Rotating before bounding: an Ising model with transverse fields on some sites on a graph of five sites and six bonds

Each site has a spin ½ with Pauli matrices X, Y, Z, and a string is a product of these. Enclose the lowest eigenvalue E₀ of
  (a) H = −2Z₁Z₂ − Z₁Z₃ − 2Z₂Z₃ − 2Z₂Z₄ − Z₃Z₄ − 2Z₃Z₅ − 2X₂
  (b) H = −Z₁Z₂ − Z₁Z₃ − Z₂Z₃ − Z₂Z₄ − Z₃Z₄ − Z₃Z₅ − 3X₁ − 2X₃ − X₅
  (c) H = −2Z₁Z₂ − 3Z₁Z₃ − 3Z₂Z₃ − 3Z₂Z₄ − 3Z₃Z₄ − 2Z₃Z₅ − 4X₃ − X₄ − X₅

Bounds, including intermediate ones, are rounded outwards (lower ones down, upper ones up). Percentages come from the rounded numbers as printed.

(a) A sum Σ aP of mutually anticommuting strings squares to Σ a², so it is at least −√(Σ a²). Splitting the terms into such groups,
  −2X₂ − 2Z₁Z₂ ≥ −√(4 + 4) = −2√2
  −Z₁Z₃ − 2Z₂Z₃ − 2Z₂Z₄ − Z₃Z₄ − 2Z₃Z₅ ≥ −8 (term by term)
and E₀ ≥ −8 − 2√2 ≥ −10.8285.

A unitary U = exp(iθG/2) keeps the spectrum but changes this bound, so G and θ can be chosen to improve it. A string P that anticommutes with G becomes U†PU = cP + i·sPG, where c = cos θ and s = sin θ. G = Z₁Y₂ with c = 0.6, s = −0.8 sends
  −2Z₁Z₂ → −1.2Z₁Z₂ + 1.6X₂, −2Z₂Z₃ → −1.2Z₂Z₃ + 1.6Z₁X₂Z₃, −2Z₂Z₄ → −1.2Z₂Z₄ + 1.6Z₁X₂Z₄, −2X₂ → −1.2X₂ − 1.6Z₁Z₂
and gives H′ = −2.8Z₁Z₂ + 0.4X₂ − Z₁Z₃ − 1.2Z₂Z₃ + 1.6Z₁X₂Z₃ − 1.2Z₂Z₄ + 1.6Z₁X₂Z₄ − Z₃Z₄ − 2Z₃Z₅.

Grouping again,
  0.4X₂ − 1.2Z₂Z₃ ≥ −1.265
  −2.8Z₁Z₂ + 1.6Z₁X₂Z₃ ≥ −3.225
  −Z₁Z₃ ≥ −1
  1.6Z₁X₂Z₄ − 1.2Z₂Z₄ ≥ −2
  −Z₃Z₄ ≥ −1
  −2Z₃Z₅ ≥ −2
so E₀ ≥ −10.49.

For an upper bound, use the original H and take these blocks side by side (unnormalized, with Z = 1 on ↑):
  6|↑↑↑⟩ + |↑↓↑⟩ on sites 1, 2 and 4, with ⟨Z₁⟩ = ⟨Z₄⟩ = 1, ⟨X₂⟩ = 12/37, ⟨Z₂⟩ = ⟨Z₁Z₂⟩ = ⟨Z₂Z₄⟩ = 35/37
  |↑↑⟩ on sites 3 and 5, with ⟨Z₃⟩ = ⟨Z₃Z₅⟩ = 1
A term's mean is the product of its parts' means in the blocks. This gives ⟨H⟩ = −2·(35/37) − 1 − 2·(35/37) − 2·(35/37) − 1 − 2 − 2·(12/37) = −382/37 ≤ −10.3243.

Hence −10.49 ≤ E₀ ≤ −10.3243, a gap of 1.6% of the trial energy's depth below the spectrum's mean (at 0). Numerically (uncertified) E₀ ≈ −10.3246, so the lower bound has over 99% of the slack.

(b) Grouping the terms,
  −3X₁ − Z₁Z₂ ≥ −√(9 + 1) = −√10
  −2X₃ − Z₁Z₃ ≥ −√(4 + 1) = −√5
  −X₅ − Z₃Z₅ ≥ −√(1 + 1) = −√2
  −Z₂Z₃ − Z₂Z₄ − Z₃Z₄ ≥ −3 (term by term)
and E₀ ≥ −3 − √2 − √5 − √10 ≥ −9.8126.

G = Y₁Z₃ with c = 0.96, s = 0.28 sends
  −Z₁Z₂ → −0.96Z₁Z₂ − 0.28X₁Z₂Z₃, −Z₁Z₃ → −0.96Z₁Z₃ − 0.28X₁, −3X₁ → −2.88X₁ + 0.84Z₁Z₃, −2X₃ → −1.92X₃ − 0.56Y₁Y₃
and gives H′ = −0.96Z₁Z₂ − 0.28X₁Z₂Z₃ − 0.12Z₁Z₃ − 3.16X₁ − Z₂Z₃ − Z₂Z₄ − Z₃Z₄ − Z₃Z₅ − 1.92X₃ − 0.56Y₁Y₃ − X₅.
G = Z₂Y₃ with c = 0.96, s = 0.28 sends
  −0.28X₁Z₂Z₃ → −0.2688X₁Z₂Z₃ − 0.0784X₁X₃, −0.12Z₁Z₃ → −0.1152Z₁Z₃ − 0.0336Z₁Z₂X₃, −Z₂Z₃ → −0.96Z₂Z₃ − 0.28X₃, −Z₃Z₄ → −0.96Z₃Z₄ − 0.28Z₂X₃Z₄, −Z₃Z₅ → −0.96Z₃Z₅ − 0.28Z₂X₃Z₅, −1.92X₃ → −1.8432X₃ + 0.5376Z₂Z₃
and gives H″ = −0.96Z₁Z₂ − 0.2688X₁Z₂Z₃ − 0.0784X₁X₃ − 0.1152Z₁Z₃ − 0.0336Z₁Z₂X₃ − 3.16X₁ − 0.4224Z₂Z₃ − 2.1232X₃ − Z₂Z₄ − 0.96Z₃Z₄ − 0.28Z₂X₃Z₄ − 0.96Z₃Z₅ − 0.28Z₂X₃Z₅ − 0.56Y₁Y₃ − X₅.

Grouping again,
  −3.16X₁ − 0.96Z₁Z₂ − 0.56Y₁Y₃ ≥ −3.35
  −2.1232X₃ − 0.96Z₃Z₄ ≥ −2.331
  −0.0784X₁X₃ − 0.0336Z₁Z₂X₃ − 0.4224Z₂Z₃ ≥ −0.431
  −0.1152Z₁Z₃ − 0.2688X₁Z₂Z₃ − 0.28Z₂X₃Z₄ ≥ −0.405
  −Z₂Z₄ ≥ −1
  −X₅ − 0.28Z₂X₃Z₅ − 0.96Z₃Z₅ ≥ −1.415
so E₀ ≥ −8.932.

For an upper bound, use the original H and take these blocks side by side:
  |↑↓⟩ + 2|↓↓⟩ on sites 1 and 2, with ⟨X₁⟩ = 4/5, ⟨Z₁⟩ = −3/5, ⟨Z₂⟩ = −1, ⟨Z₁Z₂⟩ = 3/5
  |↑↓↑⟩ + |↑↓↓⟩ + 2|↓↓↑⟩ + 4|↓↓↓⟩ on sites 3, 4 and 5, with ⟨X₃⟩ = ⟨Z₃Z₅⟩ = 6/11, ⟨Z₃⟩ = −9/11, ⟨Z₄⟩ = −1, ⟨X₅⟩ = ⟨Z₃Z₄⟩ = 9/11
This gives ⟨H⟩ = −3/5 − (−3/5)·(−9/11) − (−1)·(−9/11) − (−1)·(−1) − 9/11 − 6/11 − 3·(4/5) − 2·(6/11) − 9/11 = −472/55 ≤ −8.5818.

Hence −8.932 ≤ E₀ ≤ −8.5818, a gap of 4.1% of the trial energy's depth below the spectrum's mean (at 0). Numerically E₀ ≈ −8.6322, so the lower bound has 86% of the slack.

(c) Grouping the terms,
  −4X₃ − 3Z₁Z₃ ≥ −√(16 + 9) = −5
  −X₄ − 3Z₂Z₄ ≥ −√(1 + 9) = −√10
  −X₅ − 2Z₃Z₅ ≥ −√(1 + 4) = −√5
  −2Z₁Z₂ − 3Z₂Z₃ − 3Z₃Z₄ ≥ −8 (term by term)
and E₀ ≥ −13 − √5 − √10 ≥ −18.3984.

G = Y₃Z₄ with c = 0.6, s = −0.8 sends
  −3Z₁Z₃ → −1.8Z₁Z₃ + 2.4Z₁X₃Z₄, −3Z₂Z₃ → −1.8Z₂Z₃ + 2.4Z₂X₃Z₄, −3Z₃Z₄ → −1.8Z₃Z₄ + 2.4X₃, −2Z₃Z₅ → −1.2Z₃Z₅ + 1.6X₃Z₄Z₅, −4X₃ → −2.4X₃ − 3.2Z₃Z₄, −X₄ → −0.6X₄ + 0.8Y₃Y₄
and gives H′ = −2Z₁Z₂ − 1.8Z₁Z₃ + 2.4Z₁X₃Z₄ − 1.8Z₂Z₃ + 2.4Z₂X₃Z₄ − 3Z₂Z₄ − 5Z₃Z₄ − 1.2Z₃Z₅ + 1.6X₃Z₄Z₅ − 0.6X₄ + 0.8Y₃Y₄ − X₅.

Grouping again,
  −2Z₁Z₂ ≥ −2
  −1.8Z₁Z₃ + 2.4Z₁X₃Z₄ ≥ −3
  −1.8Z₂Z₃ + 1.6X₃Z₄Z₅ ≥ −2.409
  −0.6X₄ + 2.4Z₂X₃Z₄ − 5Z₃Z₄ ≥ −5.579
  −3Z₂Z₄ + 0.8Y₃Y₄ ≥ −3.105
  −X₅ − 1.2Z₃Z₅ ≥ −1.563
so E₀ ≥ −17.656.

For an upper bound, use the original H and take these blocks side by side:
  |↑↑⟩ on sites 1 and 2, with ⟨Z₁⟩ = ⟨Z₂⟩ = ⟨Z₁Z₂⟩ = 1
  5|↑↑⟩ + |↓↑⟩ on sites 3 and 4, with ⟨X₃⟩ = 5/13, ⟨Z₃⟩ = ⟨Z₃Z₄⟩ = 12/13, ⟨X₄⟩ = 0, ⟨Z₄⟩ = 1
  4|↑⟩ + |↓⟩ on site 5, with ⟨X₅⟩ = 8/17, ⟨Z₅⟩ = 15/17
This gives ⟨H⟩ = −2 − 3·(12/13) − 3·(12/13) − 3 − 3·(12/13) − 2·(12/13)·(15/17) − 4·(5/13) − 8/17 = −3745/221 ≤ −16.9457.

Hence −17.656 ≤ E₀ ≤ −16.9457, a gap of 4.2% of the trial energy's depth below the spectrum's mean (at 0). Numerically E₀ ≈ −17.0467, so the lower bound has 86% of the slack.